Bose–Hubbard model on the kagome lattice at fixed chemical potential: moment bootstrap

Each site of the infinite kagome lattice (corner-sharing triangles) holds any number of bosons, n = b†b. A site has 4 neighbours.
H = −Σ_⟨ij⟩ (b_i†b_j + h.c.) + 5 Σ n_i(n_i − 1) − 13 Σ n_i.
Bound e, the lowest energy per site over all particle numbers.

Bounds and proved ranges are rounded outwards (lower ends down, upper ends up). Gaps come from the rounded bounds.

For a first lower bound, dropping (b_i − b_j)†(b_i − b_j) ≥ 0 from every bond leaves 5n(n − 1) − 17n on each site. For n = 0, 1, 2, … this convex function starts 0, −17, −24, −21, −8, so e ≥ −24.

Trial states give the upper bounds −19.508 from a mean-field product with ⟨n⟩ = 2.06 and |⟨b⟩| = 1.26; −19.609 from a product of clusters of 3 sites.

The bootstrap works with the moments of a large periodic lattice's ground state, which stays a ground state when averaged over the space group, complex conjugation and the global phase. Let 1 be a neighbour of site 0, and average over the choices. Then
e = −13⟨n⟩ + 5⟨b†²b²⟩ − 4⟨b₀†b₁⟩.
Minimizing this under constraints that the ground state obeys gives a lower bound. For any operators O, the matrix ⟨O†O′⟩ is positive (positivity), and ⟨[H, O]⟩ = 0 (stationarity). As no O can lower the energy, the matrix G(O, O′) = ½⟨O†[H, O′] + O′†[H, O]⟩ is positive too (stability). For example,
G(b, b) = 13⟨n⟩ − 10⟨b†²b²⟩ + 4⟨b₀†b₁⟩
G(b†, b†) = −13 + 7⟨n⟩ + 10⟨b†²b²⟩ − 4⟨b₀†b₁⟩
G(n, n) = 4⟨b₀†b₁⟩
G(b², b²) = 16⟨b†²b²⟩ − 20⟨b†³b³⟩ + 8⟨b₀†²b₀b₁⟩
G(b†b², b†b²) = 3⟨b†²b²⟩ − 17⟨b†³b³⟩ − 10⟨b†⁴b⁴⟩ + 8⟨b₀†²b₀b₁⟩ + 4⟨b₀†³b₀²b₁⟩
G(b†², b†²) = −32 + 56⟨n⟩ + 104⟨b†²b²⟩ + 20⟨b†³b³⟩ − 16⟨b₀†b₁⟩ − 8⟨b₀†²b₀b₁⟩
G(b, b†b²) = 3⟨b†²b²⟩ − 10⟨b†³b³⟩ + 4⟨b₀†²b₀b₁⟩

The first rung is positivity for the operators 1, b₀², b₀³, and b, b† and n on site 0 and its 4 neighbours. Later rungs add stationarity and stability, which grow with the moments in use, and these groups of operators with their adjoints (not counting any that the first rung has):
hops (8 operators): b_i†b_j, n_j on bonds at site 0
far (44 operators): b within three steps
two-step (28 operators): b_i†b_k for two-step paths that contain site 0, other than the hops
cubics (42 operators): b_i, n_i b_i, n_i b_j, b_i†b_j² on the hops' bonds
pairs (17 operators): b_i², b_i b_j there
quartics (25 operators): b_i†²b_i², b_i†²b_i b_j, n_i n_j there
integers: ⟨O†(n₀ − m)(n₀ − m − 1)O′⟩ is positive, for m = 0…3 and O of degree 2 or less
Each dual certificate is checked in interval arithmetic. Its residual is controlled by a priori bounds ⟨b†ᵏbᵏ⟩ ≤ 2.7, 4.6, 6.0, 5.7, … for k = 1, 2, …, which follow from G(bᵏ, bᵏ) ≥ 0.

Each row keeps the earlier constraints. Where there was a choice, the first column shows the gap that each candidate would leave, and the best was taken. Gaps to −19.609 are relative to the size of the best trial state's hopping energy, which is 6.43.
gap if added | added | moments | largest matrix | e ≥ | gap | seconds (other candidates excluded)
– | first rung | 9 | 6 | −24.201 | 71% | 0.03
– | stationarity and stability | 15 | 6 | −24.201 | 71% | 0.02
hops 15%, far 71%, two-step 23%, cubics 23%, pairs 71%, quartics 45%, integers 68% | hops | 58 | 14 | −20.594 | 15% | 0.03
far 15%, two-step 12%, cubics 11%, pairs 12%, quartics 9.6%, integers 15% | quartics | 154 | 39 | −20.226 | 9.6% | 0.1
far 9.6%, two-step 7.4%, cubics 8.6%, pairs 9.6%, integers 9.4% | two-step | 368 | 67 | −20.083 | 7.4% | 0.4
far 7.4%, cubics 6.3%, pairs 7.4%, integers 7.3% | cubics | 509 | 67 | −20.011 | 6.3% | 1
far 5.1%, pairs 6.3%, integers 6.2% | far | 848 | 67 | −19.934 | 5.1% | 3
pairs 5.1%, integers 5.0% | integers | 861 | 67 | −19.933 | 5.0% | 4
– | pairs | 861 | 67 | −19.933 | 5.0% | 4
The last rung has 104 stationarity equations. Its gap is 11%* without quartics, 10% without stability, 7.3% without cubics, 6.8% without hops, 6.2% without two-step, 6.2% without far, 5.3% without stationarity, 5.1% without integers and still 5.0% without pairs. An asterisk means that the solver stalled short of the optimum, and the entry is the best that was certified with those constraints or some of them.

Some optimal moments of the first and last rungs follow. They are uncertified, and quantities at an optimum use their unrounded values. Extremizing a moment on the last rung, with the energy held below the best trial state's, proves a range for it. A dash marks a first-rung moment that isn't in e.
moment | first rung | last rung | proved range
⟨n⟩ | 2.20 | 2.07 | 1.94 to 2.19
⟨b†²b²⟩ | 2.64 | 2.68 | 2.29 to 3.08
⟨b₀†b₁⟩ | 2.20 | 1.62 | 1.40 to 1.74
⟨n₀n₁⟩ | – | 4.18 | 3.68 to 4.67
⟨b†³b³⟩ | – | 1.76 | 1.22 to 2.27
At the last optimum, G(b, b†b²)² ≤ G(b, b) G(b†b², b†b²) reads 1.33² ≤ 6.52 × 4.20. The bounds leave open whether the density is exactly 2. In all, −19.933 ≤ e ≤ −19.609. Fitted to the last rung's moments, the operator A ≈ b₀ + 0.89n₀b₀ − 0.59 Σ_j b_j + 0.16n₀ Σ_j b_j − 0.22 Σ_j n_j b_j has ⟨A†A⟩ = 0.068 before rounding, against 2.1 for its first term alone, so its square is a nearly tight constraint.

With stationarity, stability, hops, quartics and two-step added, at other chemical potentials:
coefficient of Σ n | e ≥ | trial state's e | ⟨n⟩
−8 | −10.99 | −10.58 | 1.30 to 1.72
−21/2 | −15.22 | −14.77 | 1.56 to 1.98
−31/2 | −25.60 | −25.08 | 2.08 to 2.49
−18 | −31.74 | −31.19 | 2.34 to 2.75